Is there a gap in a qubit chain with the moves 001 ↔ 010 and 011 ↔ 101 ↔ 110?

Each site of an infinite chain has the states |0⟩, |1⟩, and H = Σhᵢ, where hᵢ acts on 3 consecutive sites as P₁ + P₂, with orthogonal projectors on
P₁: |001⟩ − 3|010⟩
P₂: 3|011⟩ − 2|101⟩ + 2|110⟩
Bound Δ, the infimum of the positive spectrum over all finite defects and domain walls between zero-energy states.

All bounds are rounded outwards (lower ones down, upper ones up). The percentage width comes from the printed bounds, as does the percentage after “at least”, which is rounded down.

The moves conserve the count N(1). Up to period 3, the repeating patterns on which no term acts are 0 and 1.

Upper bounds. H maps a finite defect in such patterns only to other shapes and positions of it, and any positive level among these is at least Δ (z is the Bloch phase per step, tried at ±1). A search of hundreds of defects for low levels gave these examples:
- …111 0 111… only hops, in steps of 1. On it 17H = 17 − 10z − 10z⁻¹ + 6z² + 6z⁻². At z = 1 this is 9/17.
- …000 1 000… only hops, in steps of 1. On it 10H = 10 − 3z − 3z⁻¹. At z = 1 this is 2/5.
- …111 01101011 000… reaches more than 1000 shapes. Keeping 3, 10, 40, 200, 1000 of them, always adding the narrowest neighbour (widths up to 8, 8, 8, 9, 11), and minimizing ⟨H²⟩/⟨H⟩, which ignores zero modes, gives Δ ≤ 1.75, 0.222, 0.130, 0.0685, 0.0445.

On 4 sites, h₁+h₂ splits the strings on which it acts into connected classes:
0001 0010 0100: [[1,−3,0], [−3,10,−3], [0,−3,9]]/10, eigenvalues 0, 7/10, 13/10
0011 0101 0110 1001 1010 1100: [[107,−111,60,0,0,0], [−111,193,−40,0,0,0], [60,−40,130,0,−60,60], [0,0,0,17,−51,0], [0,0,−60,−51,193,−40], [0,0,60,0,−40,40]]/170, characteristic polynomial x²(14450x⁴ − 57800x³ + 74955x² − 34310x + 4163), eigenvalues 0 (×2), 0.188, 0.609, 1.39, 1.81
0111 1011 1101 1110: [[9,−6,6,0], [−6,13,−10,6], [6,−10,8,−4], [0,6,−4,4]]/17, eigenvalues 0 (×2), 7/17, 27/17

On 5 sites, h₁+h₂+h₃ has these classes:
00001 00010 00100 01000: [[1,−3,0,0], [−3,10,−3,0], [0,−3,10,−3], [0,0,−3,9]]/10, characteristic polynomial x(x − 1)(50x² − 100x + 41), eigenvalues 0, (10 − 3√2)/10, 1, (10 + 3√2)/10
the 10 strings connected to 00011: eigenvalues 0, 0.00668, 0.136, 0.361, 0.584, …
the 10 strings connected to 00111: eigenvalues 0, 0.0420, 0.178, 0.261, 0.500, …
01111 10111 11011 11101 11110: [[9,−6,6,0,0], [−6,13,−10,6,0], [6,−10,17,−10,6], [0,6,−10,8,−4], [0,0,6,−4,4]]/17, characteristic polynomial x²(17x − 11)(289x² − 680x + 191), eigenvalues 0 (×2), (20 − √209)/17, 11/17, (20 + √209)/17

Lower bounds. Let εₘ be the least nonzero level of m consecutive terms with open ends. Terms more than 2 apart commute, so their products are ≥ 0, and ‖h‖ ≤ 1. Squaring the block and adding its translates, as Knabe did, then gives Δ ≥ (mεₘ − 2²)/(m − 2), which no length below makes positive. More flexibly, a semidefinite program makes Σᵢⱼhᵢhⱼ/(m − |i − j|) − γΣhᵢ/m + Y⊗1 − 1⊗Y ≥ 0 on the block, where Y acts on the excited states of m − 1 terms, within each class of strings that they connect. Over all translates Y cancels and only distant products are missing, so H² ≥ γH and Δ ≥ γ.
m | largest matrix | εₘ ≥ | in the class of | unknowns in Y | γ | seconds
3 | 10 | 0.00667 | 00011 | 16 | fails (≈ −1.1) | 0.03
4 | 20 | 0.00854 | 000111 | 102 | fails (≈ −0.16) | 0.04
5 | 35 | 0.00978 | 0000011 | 440 | fails (≈ −0.018) | 0.1
6 | 70 | 0.0101 | 00000011 | 1710 | 0.00873 | 1
7 | 126 | 0.0102 | 000000011 | 6475 | 0.0186 | 41
8 | 252 | 0.0103 | 0000000011 | – | not run | 0.1

What mattered at m = 6. Each version of that inequality is limited by a worst block state (uncertified), whose products at distance 0, 1, … add up to about the best γ, in units of its energy. With Y = 0 it has 27, 17, 28, 16, 7, 5% of its energy on successive terms, whereas Y forces equal shares.
version | % of its energy in the leading parts of h | products by distance | γ
Y = 0 | P₁: 97, P₂: 3 | 1.000, −0.115, −1.362, 0.071, 0.0001, ≈0 | none
no products beyond distance 2 | P₂: 100, the rest: <1 | 1.000, −0.444, −0.816 | none
full | P₁: 50, P₂: 50 | 1.0000, −0.5657, −0.5164, 0.0658, 0.0232, 0.0019 | 0.00873

So 0.0186 ≤ Δ ≤ 0.0445, a width of 58% of the upper bound. The level ε₈ ≤ 0.0104, with 35, 27, 25, 9, 3, 1, <1, <1% of its energy on successive terms, lies at least 44% below Δ: the ends put it inside the bulk gap.